Relaxation rate of a facilitated spin chain with additive rates

In equilibrium the sites of an infinite chain independently hold 0 or 1, with probabilities 1/4 and 3/4. Site i is redrawn at a rate equal to the number of the sets {i + 1, i + 2}, {i − 2, i − 1, i + 1} and {i − 2, i − 1, i + 2} that hold only 1's. Bound the generator's gap Δ.

All bounds are rounded outwards (lower ones down, upper ones up). The percentage width comes from the printed bounds, as does the percentage after “at least”, which is rounded down.

Minus the generator is H = Σhᵢ, where hᵢ = g(1 − average over site i), and the rate g depends on the context, which is written with a dot for that site. A site with 11 on its right is always mobile, so that string can spread to free any site, and only constants are invariant.

On 2 free sites (in parentheses) between fixed ones, the nonzero blocks of H are
00(00,01,10,11)11 (and 1 more with this spectrum): [[3,−3,0,0], [−1,4,0,−3], [0,0,3,−3], [0,−1,−1,2]]/4, eigenvalues 0, 1/2, 1, 3/2
00(01,11)10 (and 3 more with this spectrum): [[3,−3], [−1,1]]/4, eigenvalues 0, 1
01(00,01,10,11)11 (and 1 more with this spectrum): [[3,−3,0,0], [−1,4,0,−3], [0,0,9,−9], [0,−1,−3,4]]/4, characteristic polynomial x(8x³ − 40x² + 53x − 18), eigenvalues 0, 0.527, 1.38, 3.09
01(01,10,11)10 (and 1 more with this spectrum): [[3,0,−3], [0,3,−3], [−1,−1,2]]/4, eigenvalues 0, 3/4, 5/4
11(00,01,10,11)11: [[6,−3,−3,0], [−1,10,0,−9], [−1,0,10,−9], [0,−3,−3,6]]/4, eigenvalues 0, 3/2, 5/2, 4

On 3 free sites, the slowest blocks of H are
00(000,001,010,011,100,101,110,111)11 (and 1 more with this spectrum): [[3,−3,0,0,0,0,0,0], [−1,4,0,−3,0,0,0,0], [0,0,3,−3,0,0,0,0], [0,−1,−1,5,0,0,0,−3], [0,0,0,0,3,−3,0,0], [0,0,0,0,−1,4,0,−3], [0,0,0,0,0,0,9,−9], [0,0,0,−1,0,−1,−3,5]]/4, eigenvalues 0, 0.319, 0.516, 0.627, 1.16, …
01(000,001,010,011,100,101,110,111)11: [[3,−3,0,0,0,0,0,0], [−1,4,0,−3,0,0,0,0], [0,0,3,−3,0,0,0,0], [0,−1,−1,5,0,0,0,−3], [0,0,0,0,6,−3,−3,0], [0,0,0,0,−1,10,0,−9], [0,0,0,0,−1,0,10,−9], [0,0,0,−1,0,−3,−3,7]]/4, characteristic polynomial x(2x − 3)(2x − 5)(256x⁵ − 2048x⁴ + 5376x³ − 5920x² + 2741x − 432), eigenvalues 0, 0.338, 0.582, 1.15, 3/2, …

Upper bounds. A test function Σₓe^(ikx)uₓ gives Δ ≤ f/S, its Dirichlet form over its variance, per site. Below, [w] is 1 where the string w occurs and 0 elsewhere. For u = [000000] at k = 0, f sums probability × rate × |change|² over one direction of each move that contributes: 00000(1→0)11 27/65536 × 1/4 × 1. S is the Fourier sum of the covariances at all distances, and both come from unrounded values. The best few distinct bounds from each length of string, with k the best multiple of π/2 or π/3 for each u:
u | mean | covariance at distance 0, 1, … | k | S | f | Δ ≤
[0] | 1/4 | 3/16 | 0 | 3/16 | 135/512 | 45/32
[00] | 1/16 | 15/256, 3/256 | 0 | 21/256 | 189/4096 | 9/16
[11] | 9/16 | 63/256, 27/256 | π | 9/256 | 189/4096 | 21/16
[000] | 1/64 | 63/4096, 15/4096, 3/4096 | 0 | 99/4096 | 27/4096 | 3/11
[010] | 3/64 | 183/4096, −9/4096, 27/4096 | π | 255/4096 | 81/2048 | 54/85
[0000] | 1/256 | 255/65536, 63/65536, 15/65536, 3/65536 | 0 | 417/65536 | 27/16384 | 36/139
[00000] | 1/1024 | 0.000976, 0.000243, 0.0000601, 0.0000143, … | 0 | 1695/1048576 | 27/65536 | 144/565
[000000] | 1/4096 | 0.000244, 0.0000610, 0.0000152, 3.76×10⁻⁶, … | 0 | 6813/16777216 | 27/262144 | 192/757
Optimizing u on 2, 3, 7, 9 sites (2, 4, 64, 256 parameters, 0.3 s) gives Δ ≤ 0.560, 0.261, 0.144, 0.126 at k = 0.

Lower bounds. Let εₘ be the least nonzero level of m consecutive terms with the worst fixed boundary. Terms more than 2 apart commute, so their products are ≥ 0, and ‖h‖ ≤ 3. Squaring the block and adding its translates, as Knabe did, then gives Δ ≥ (mεₘ − 2² × 3)/(m − 2), which no length below makes positive. More flexibly, a semidefinite program makes Σᵢⱼhᵢhⱼ/(m − |i − j|) − γΣhᵢ/m + Y⊗1 − 1⊗Y ≥ 0 on the block, where Y acts on the excited states of m − 1 terms, within each class of strings that they connect. Over all translates Y cancels and only distant products are missing, so H² ≥ γH and Δ ≥ γ.
m | largest matrix | εₘ ≥ | that boundary | unknowns in Y | γ | seconds
3 | 8 | 0.3189 | 00…11 | 40 | fails (≈ −0.21) | 0.03
4 | 16 | 0.2346 | 00…11 | 207 | fails (≈ −0.0032) | 0.05
5 | 32 | 0.1931 | 00…11 | 949 | 0.0696 | 0.4
6 | 64 | 0.1675 | 00…11 | 4092 | 0.0760 | 12
7 | 128 | 0.1504 | 00…11 | – | not run | 0.05
8 | 256 | 0.1383 | 00…11 | – | not run | 0.3

What mattered at m = 5. Each version of that inequality is limited by a worst block state (uncertified), whose products at distance 0, 1, … add up to about the best γ, in units of its energy. With Y = 0 it has 22, 21, 32, 13, 12% of its energy on successive terms (averaged over degenerate states), whereas Y forces equal shares.
version | % of its energy in the leading contexts | products by distance | γ
Y = 0 | 00·11: 40, 01·11: 38, 10·11: 19, 11·11: 2, the rest: 1 | 1.037, −0.459, −0.783, 0.045, 0.010 | none
no products beyond distance 2 | 01·11: 35, 11·10: 24, 10·11: 14, 00·11: 13, the rest: 14 | 1.123, −0.373, −0.793 | none
full | 01·11: 40, 00·11: 28, 10·11: 21, 11·10: 6, the rest: 5 | 1.0471, −0.4069, −0.6040, 0.0244, 0.0090 | 0.0696

So 0.0760 ≤ Δ ≤ 0.126, a width of 40% of the upper bound. The level ε₈ exceeds Δ by at least 9.7%.